Local energies for the quantum dimer model on a graph of ten sites and 18 bonds

The bonds ⟨ij⟩ are 1–2, 1–3, 2–3, 2–4, 3–4, 3–5, 3–6, 4–6, 4–7, 5–6, 5–8, 6–7, 6–8, 6–9, 7–9, 7–10, 8–9, 9–10. The states are the coverings of all sites by disjoint bonds. Each way of re-pairing two dimers has amplitude −t, and adds v to the energy of the covering that allows it. Enclose the lowest eigenvalue E₀ for
  (a) t = 1; v = −2
  (b) t = 1; v = 2

Bounds are rounded outwards (lower ones down, upper ones up). Percentages come from the rounded numbers as printed.

(a) No off-diagonal element is positive, so by Perron–Frobenius some ground state is nonnegative and has every symmetry. The amplitudes are ψ₁ on [1–2 3–4 5–6 7–10 8–9], ψ₂ on [1–2 3–4 5–8 6–7 9–10], ψ₃ on [1–2 3–4 5–8 6–9 7–10], ψ₄ on [1–2 3–5 4–6 7–10 8–9], ψ₅ on [1–2 3–5 4–7 6–8 9–10], ψ₆ on [1–2 3–6 4–7 5–8 9–10], ψ₇ on [1–3 2–4 5–6 7–10 8–9], ψ₈ on [1–3 2–4 5–8 6–7 9–10], ψ₉ on [1–3 2–4 5–8 6–9 7–10]. On the amplitudes, H acts as
  (Hψ)₁ = −6ψ₁ − ψ₃ − ψ₄ − ψ₇
  (Hψ)₂ = −6ψ₂ − ψ₃ − ψ₆ − ψ₈
  (Hψ)₃ = −ψ₁ − ψ₂ − 6ψ₃ − ψ₉
  (Hψ)₄ = −ψ₁ − 2ψ₄
  (Hψ)₅ = −2ψ₅ − ψ₆
  (Hψ)₆ = −ψ₂ − ψ₅ − 4ψ₆
  (Hψ)₇ = −ψ₁ − 4ψ₇ − ψ₉
  (Hψ)₈ = −ψ₂ − 4ψ₈ − ψ₉
  (Hψ)₉ = −ψ₃ − ψ₇ − ψ₈ − 6ψ₉
The row sums are −9, −9, −9, −3, −3, −6, −6, −6, −9, so E₀ ≥ −9 (Gershgorin).

For any positive ψ, the lowest level is a weighted average of the entry-by-entry ratios Hψ/ψ, as the overlap of ψ with that nonnegative ground state shows. So the least ratio is a lower bound (Barta), while ⟨H⟩ is an upper bound. ψ = (4, 4, 5, 1, 1, 2, 2, 2, 4) gives Hψ = (−32, −33, −42, −6, −4, −13, −16, −16, −33), with ratios −8, −8.25, −8.4, −6, −4, −6.5, −8, −8, −8.25. The least gives E₀ ≥ −42/5 = −8.4, and ⟨H⟩ = (−128 − 132 − 210 − 6 − 4 − 26 − 32 − 32 − 132)/(16 + 16 + 25 + 1 + 1 + 4 + 4 + 4 + 16) = −234/29 ≤ −8.0689.

ψ = (10, 10, 14, 2, 1, 3, 5, 5, 11) gives Hψ = (−81, −82, −115, −14, −5, −23, −41, −41, −90), with ratios of about −8.1, −8.2, −8.21, −7, −5, −7.67, −8.2, −8.2, −8.18. The least gives E₀ ≥ −115/14 ≥ −8.2143, and ⟨H⟩ = (−810 − 820 − 1610 − 28 − 5 − 69 − 205 − 205 − 990)/(100 + 100 + 196 + 4 + 1 + 9 + 25 + 25 + 121) = −4742/581 ≤ −8.1617.

Hence −8.2143 ≤ E₀ ≤ −8.1617, a gap of 2.4% of the trial energy's depth below the best unsymmetrized configuration (at −6). Numerically (uncertified) E₀ ≈ −8.1690, so the lower bound has 86% of the slack.

(b) Now
  (Hψ)₁ = 6ψ₁ − ψ₃ − ψ₄ − ψ₇
  (Hψ)₂ = 6ψ₂ − ψ₃ − ψ₆ − ψ₈
  (Hψ)₃ = −ψ₁ − ψ₂ + 6ψ₃ − ψ₉
  (Hψ)₄ = −ψ₁ + 2ψ₄
  (Hψ)₅ = 2ψ₅ − ψ₆
  (Hψ)₆ = −ψ₂ − ψ₅ + 4ψ₆
  (Hψ)₇ = −ψ₁ + 4ψ₇ − ψ₉
  (Hψ)₈ = −ψ₂ + 4ψ₈ − ψ₉
  (Hψ)₉ = −ψ₃ − ψ₇ − ψ₈ + 6ψ₉
The row sums are 3, 3, 3, 1, 1, 2, 2, 2, 3, so E₀ ≥ 1.

ψ = (1, 1, 1, 2, 4, 2, 1, 1, 1) gives Hψ = (2, 2, 3, 3, 6, 3, 2, 2, 3), with ratios 2, 2, 3, 1.5, 1.5, 1.5, 2, 2, 3. The least gives E₀ ≥ 3/2 = 1.5, and ⟨H⟩ = (2 + 2 + 3 + 6 + 24 + 6 + 2 + 2 + 3)/(1 + 1 + 1 + 4 + 16 + 4 + 1 + 1 + 1) = 5/3 ≤ 1.6667.

ψ = (5, 11, 5, 11, 80, 37, 4, 7, 4) gives Hψ = (10, 17, 10, 17, 123, 57, 7, 13, 8), with ratios of about 2, 1.55, 2, 1.55, 1.54, 1.54, 1.75, 1.86, 2. The least gives E₀ ≥ 123/80 = 1.5375, and ⟨H⟩ = (50 + 187 + 50 + 187 + 9840 + 2109 + 28 + 91 + 32)/(25 + 121 + 25 + 121 + 6400 + 1369 + 16 + 49 + 16) = 6287/4071 ≤ 1.5444.

Hence 1.5375 ≤ E₀ ≤ 1.5444, a gap of 1.5% of the trial energy's depth below the best unsymmetrized configuration (at 2). Numerically E₀ ≈ 1.54190, so the lower bound has 64% of the slack.